Weighted clusters for the spin-1/2 Heisenberg model on the line graph of the hyperhoneycomb lattice, J = (1, 1)

Spins 1/2 sit on the infinite line graph of the hyperhoneycomb lattice (a site on each of its bonds, with two sites joined if those bonds meet). Its 3D cell has six sites (A1 to A4, B1, B2), and B2(0,−1,0) is B2 shifted by (0,−1,0) cells. Each cell's twelve bonds form two symmetry classes:
class 1, J₁ = 1: A1–B1, A1–B2, A2–B1, A2–B2(0,−1,0), A3–B1, A3–B2(1,0,−1), A4–B1, A4–B2(0,0,−1) (making a connected net)
class 2, J₂ = 1: A1–A2, A1–A2(0,1,0), A3–A4, A3–A4(1,0,0) (making chains)
H = Σ J Sᵢ·Sⱼ counts each bond once, with ħ = 1. Bound the ground-state energy per site, e.

Bounds are rounded outwards (lower ones down, upper ones up), and a tiny safety margin can shift even round values. Gaps and percentages come from the printed numbers.

Let c₁, c₂ be the means of ⟨S·S⟩ over each class. Then e = (4/3)c₁ + (2/3)c₂. Adding angular momenta shows 2c₁ + c₂ ≥ −3/4 on a triangle (A1, A2, B1). Multiplying by 2/3 gives e ≥ −0.5000.

Any state bounds e from above. These repeat a unit along the given cell vectors, perhaps with commuting or disjoint gates on top, so that interval arithmetic can evaluate them on the infinite lattice.
optimized unit | repeated by | e ≤
six unentangled spins | (1,0,0) (0,1,0) (0,0,1) | −0.25 + 10⁻⁶
six spins with 12 commuting gates exp(−iθSᶻSᶻ), one a bond, in local axes | (1,0,0) (0,1,0) (0,0,1) | −0.3769
one 12-site cluster | (1,0,0) (0,2,0) (0,1,−1) | −0.3796
one 12-site cluster joined by three 4-site gates | (1,0,0) (0,2,0) (0,1,−1) | −0.4155

For Anderson's cluster bound, spread one cell's total couplings, 8 for c₁ and 4 for c₂, over the matching terms in a cluster, to make an operator W. Averaged over its symmetry copies, ⟨W⟩ = 6e in the ground state, so e ≥ λ/6 for its lowest eigenvalue λ. The weights can be tuned, and other terms added with weights that cancel over equivalent places, since neither changes that average. These are six of 50 clusters tried with tuned weights, each the best trade-off of bound and simplicity in its size range, except V, picked as a weaker contrast:
I, B1 with its four neighbours: B1, A1, A2, A3, A4
II, B1 with its four neighbours and three further sites: B1, A1, A2, A3, A4, A2(0,1,0), B2, A1(0,−1,0)
III, B1 with its four neighbours and six further sites: B1, A1, A2, A3, A4, A2(0,1,0), B2, A3(−1,0,0), A4(1,0,0), B2(0,0,−1), B2(1,0,−1)
IV, B1 with its four neighbours and eight further sites: B1, A1, A2, A3, A4, A1(0,−1,0), A2(0,1,0), A3(−1,0,0), A4(1,0,0), B2, B2(0,−1,0), B2(0,0,−1), B2(1,0,−1)
V, a class-2 bond with its five neighbours and six further sites: A1, A2, B1, B2, B2(0,−1,0), A1(0,−1,0), A2(0,1,0), B1(0,1,0), B1(0,−1,0), A1(0,1,0), A2(0,−1,0), B2(0,1,0), B2(0,−2,0)
VI, a triangle with four of its six neighbours and eight further sites: A1, A2, B1, B2, B2(0,−1,0), A1(0,−1,0), A2(0,1,0), B1(0,1,0), B1(0,−1,0), A1(0,1,0), A2(0,−1,0), A4(0,0,1), A3(−1,0,1), A4(0,−1,1), A3(−1,−1,1)

The table has certified lower bounds on e, with the number of free weights in brackets. The gap is from a row's best bound to the best trial state's energy, relative to that energy's magnitude, 0.4155.
cluster | sites | bonds by class | equal weights | tuned weights | added pair terms | added four-site terms | gap | seconds
I | 5 | 4+2 | −0.5001 | none free | none free | none free | 20% | <0.1
II | 8 | 6+4 | −0.5895 | −0.4814 (7) | −0.4788 (12) | −0.4753 (48) | 14% | 0.2
III | 11 | 10+5 | −0.5001 | −0.4692 (9) | −0.4668 (20) | not run | 12% | 0.2
IV | 13 | 12+6 | −0.5001 | −0.4644 (3) | −0.4642 (4) | −0.4630 (10) | 11% | 0.8
V | 13 | 12+5 | −0.5584 | −0.5001 (7) | −0.5001 (25) | not run | 20% | 2
VI | 15 | 14+7 | −0.5001 | −0.4659 (8) | −0.4629 (21) | not run | 11% | 14
On VI, tuned weights close 40% of the gap from −0.5001 and added pair terms 3.5%. The 11 sites of III beat the 13 of V by 0.0333.

Number the sites of IV from 1 to 13. Each row's terms share its weight evenly.
for | terms | equal weight | mean in a ground state of that W | tuned weight
c₁ | 1–2, 1–3, 1–4, 1–5 | 8/3 | −0.179 | 5.27
c₁ | 2–10, 3–11, 4–13, 5–12 | 8/3 | −0.071 | 1.72
c₁ | 6–11, 7–10, 8–12, 9–13 | 8/3 | −0.607 | 1.01
c₂ | 2–3, 4–5 | 4/3 | −0.393 | 2.28
c₂ | 2–7, 3–6, 4–9, 5–8 | 8/3 | −0.071 | 1.72
Equal weights let c₁ be −0.607 on 6–11 but −0.071 on the equivalent 2–10. Tuning gives these two terms the weights 0.25 and 0.43, and both means become −0.232 in a mixture of the tuned W's lowest states. For total Sᶻ = 1/2, 3/2, 5/2, 7/2, 9/2, W's lowest levels are −2.7872, −2.7591, −2.7589, −2.2846, −1.5473, and no other sector goes below the least of them. With these rounded weights, interval Cholesky factorization proves W ≥ −2.7873, so e ≥ −0.4646. The table's −0.4644 comes from a separate certificate, with the weights tuned to seven decimals.

That optimum still tells apart operators that the lattice makes equivalent. Added terms equalize the set below.
added terms | mean beforehand | weight
S·S on 1–6, 1–7, 1–8, 1–9 | 0.025 | −0.0909
S·S on 2–11, 3–10, 4–12, 5–13 | 0.046 | 0.0909
The five earlier weights are now 5.2665, 1.7435, 0.99, 2.2875, 1.7125. With this rounding, W ≥ −2.7852, so e ≥ −0.4642, a gain of 0.0004.

The best lower bound is the table's entry for VI with added pair terms, whose certificate isn't printed. So −0.4629 ≤ e ≤ −0.4155, which is 0.1655 to 0.2129 below the unentangled state's −0.25. Diagonalizing 18 sites with periods (1,2,0) (1,−1,0) (0,1,−1) gives an uncertified −0.4480.
uncertified mean | optimum of cluster VI | best trial state | difference × coefficient in e
c₁ | −0.2394 | −0.2185 | 0.0279
c₂ | −0.2155 | −0.1865 | 0.0193
The last column adds up to 0.0472, which differs from cluster VI's gap of 0.0474 owing to rounding.

Retuning cluster IV, without added terms, at other values of J₂ gives these bounds, beside its uncertified means:
J₂ | e ≥ | c₁ | c₂
0.25 | −0.4541 | −0.37 | 0.23
0.5 | −0.4167 | −0.32 | 0.05
0.75 | −0.4325 | −0.27 | −0.14
1.25 | −0.5107 | −0.18 | −0.33
1.5 | −0.5742 | −0.12 | −0.41
2 | −0.7196 | −0.09 | −0.45
Used as a trial state at another J₂, the original ground state has energy e + ((2/3)c₂)(J₂ − 1), which can't be below that row's bound. Since e ≤ −0.4155, J₂ = 2 gives c₂ ≥ (−0.7196 + 0.4155)/(2/3) ≥ −0.457 and J₂ = 0.5 gives c₂ ≤ (−0.4167 + 0.4155)/(−1/3) ≤ 0.004.